Lower bounds from spin-reflection positivity for a 15-site piece of the square lattice in the attractive Hubbard model

The sites, with one orbital each, lie on a square grid:

             1
     2   3   4
 5   6       7   8
 9  10  11  12  13
    14  15

The 18 nearest-neighbour bonds are 2–3–4, 5–6, 7–8, 9–10–11–12–13, 14–15, 1–4, 2–6, 4–7, 5–9, 6–10, 7–12, 8–13, 10–14 and 11–15. The Hamiltonian is H = −Σ tᵢⱼhᵢⱼ + U Σ nᵢ↑nᵢ↓, where hᵢⱼ = Σσ (c†ᵢσ cⱼσ + h.c.) hops along a bond. The hopping tᵢⱼ is −0.3 on the diagonals 1–3, 2–5, 3–6, 3–7, 4–8, 5–10, 6–9, 6–11, 7–11, 7–13, 8–12, 9–14, 10–15, 11–14 and 12–15, and 1 on the other bonds, with U = −6.

E(N) is the lowest energy of this finite lattice model with N electrons. We certify E(4) and its even neighbours.

Bounds are rounded outwards (lower ones down, upper ones up), unless marked ≈. Differences and percentages come from the printed numbers, and errors marked < are rounded up.

Every multiplet of 4 electrons has a state with two of each spin. Its amplitudes form a 105×105 matrix W, indexed by the up and down occupations a and b. H acts as L(W) = TW + WT + D∘W, where T is the one-body operator for two spinless fermions, ∘ multiplies entries and D(a, b) = −6a·b. So D is minus a Gram matrix.

Replacing a Hermitian W by |W| can't raise that term and changes no other, so some lowest state has W₀ ⪰ 0 (Lieb). If W ≻ 0 and L(W) ⪰ eW, then E(4) tr(W₀W) = tr(W₀L(W)) ≥ e tr(W₀W). This matrix form of Barta's bound needs only 105×105 factorizations for 11,025 amplitudes. The one-electron levels are −2.076, −1.879, −1.643, −1.437, −1.078, −0.916, −0.482, −0.357, −0.180, 0.132, 0.748, 1.278, 2.041, 2.592 and 3.257. W = 1 has L(W) = 2T − 12, so the lowest two give e ≈ 2×(−3.955) − 12 = −19.910. The best determinant found gives −14.11245 and a converged Lanczos vector −14.80695. Errors below are measured from the latter, as shares of the correlation energy between the two, 0.69450.

The matrix exp(−βT) is a number-projected BCS state, and multiplying its entries by exp(−gD), a Gutzwiller factor, keeps it positive. With tr W² = 1 and δ = 10⁻⁷ added to the diagonal, the largest e and the Rayleigh quotient bracket E(4) (a dash is below −100):

β | g = 0 | g = 0.05 | g = 0.1 | g = 0.2 | g = 0.3
0.15 | [−17.2, −13.91] | [−17.8, −13.5] | [−18.2, −13.2] | [−19.0, −12.7] | [−19.4, −12.4]
0.3 | [−20.9, −14.39] | [−16.3, −14.27] | [−17.0, −13.96] | [−18.1, −13.2] | [−18.9, −12.7]
0.4 | [−36, −14.30] | [−15.57, −14.44] | [−16.3, −14.24] | [−17.6, −13.5] | [−18.6, −12.9]
0.7 | [–, −13.5] | [−27, −14.34] | [−15.60, −14.54] | [−16.6, −14.03] | [−17.8, −13.3]
1.5 | [–, −12.0] | [−38, −13.3] | [−21.5, −14.18] | [−16.8, −14.35] | [−16.8, −13.6]
3 | [–, −11.0] | [−44, −12.4] | [−28, −13.4] | [−19.6, −14.23] | [−18.1, −13.8]

The best lower bound here, at β = 0.4 and g = 0.05, errs by 110%, and the best upper bound, at β = 0.7 and g = 0.1, by 38%. Lanczos vectors grown from W = 1 needn't be positive, so δ is tuned for their lower bounds.

steps | least eigenvalue of W | δ | E(4) ≥ | error | E(4) ≤ | error
4 | 0.007 | 0.03 | −15.72 | 131% | −14.468 | 49%
8 | −0.01 | 0.1 | −16.56 | 252% | −14.715 | 13%
12 | −0.009 | 0.03 | −16.72 | 275% | −14.784 | 3.3%
16 | 0.002 | 0.003 | −15.37 | 81% | −14.8015 | 0.78%
24 | 5×10⁻⁴ | 0.001 | −15.34 | 77% | −14.80674 | 0.030%
32 | 9×10⁻⁴ | 10⁻⁴ | −14.860 | 7.6% | −14.80694 | 0.0014%
48 | 8×10⁻⁴ | 10⁻⁵ | −14.8098 | 0.41% | −14.80695 | <0.002%

After 119 Lanczos steps, W's eigenvalues begin 0.599, 0.367, 0.293, 0.262 and 0.206. With δ = 10⁻⁷ it proves −14.80697 ≤ E(4) ≤ −14.80695, in 0.2 s. Other sectors go the same way.

N | size of W | free electrons | E(N) ≥ | E(N) ≤ | E(N) − E(N − 2)
2 | 15 | −4.152 | −7.4829 | −7.4828 | –
4 | 105 | −7.910 | −14.8070 | −14.8069 | [−7.3242, −7.3240]
6 | 455 | −11.196 | −21.9339 | −21.9338 | [−7.1270, −7.1268]
8 | 1365 | −14.070 | −28.9113 | −28.9112 | [−6.9775, −6.9773]

So at N = 4 the next pair costs 0.1970 to 0.1974 more than the last, against 0.472 for free electrons.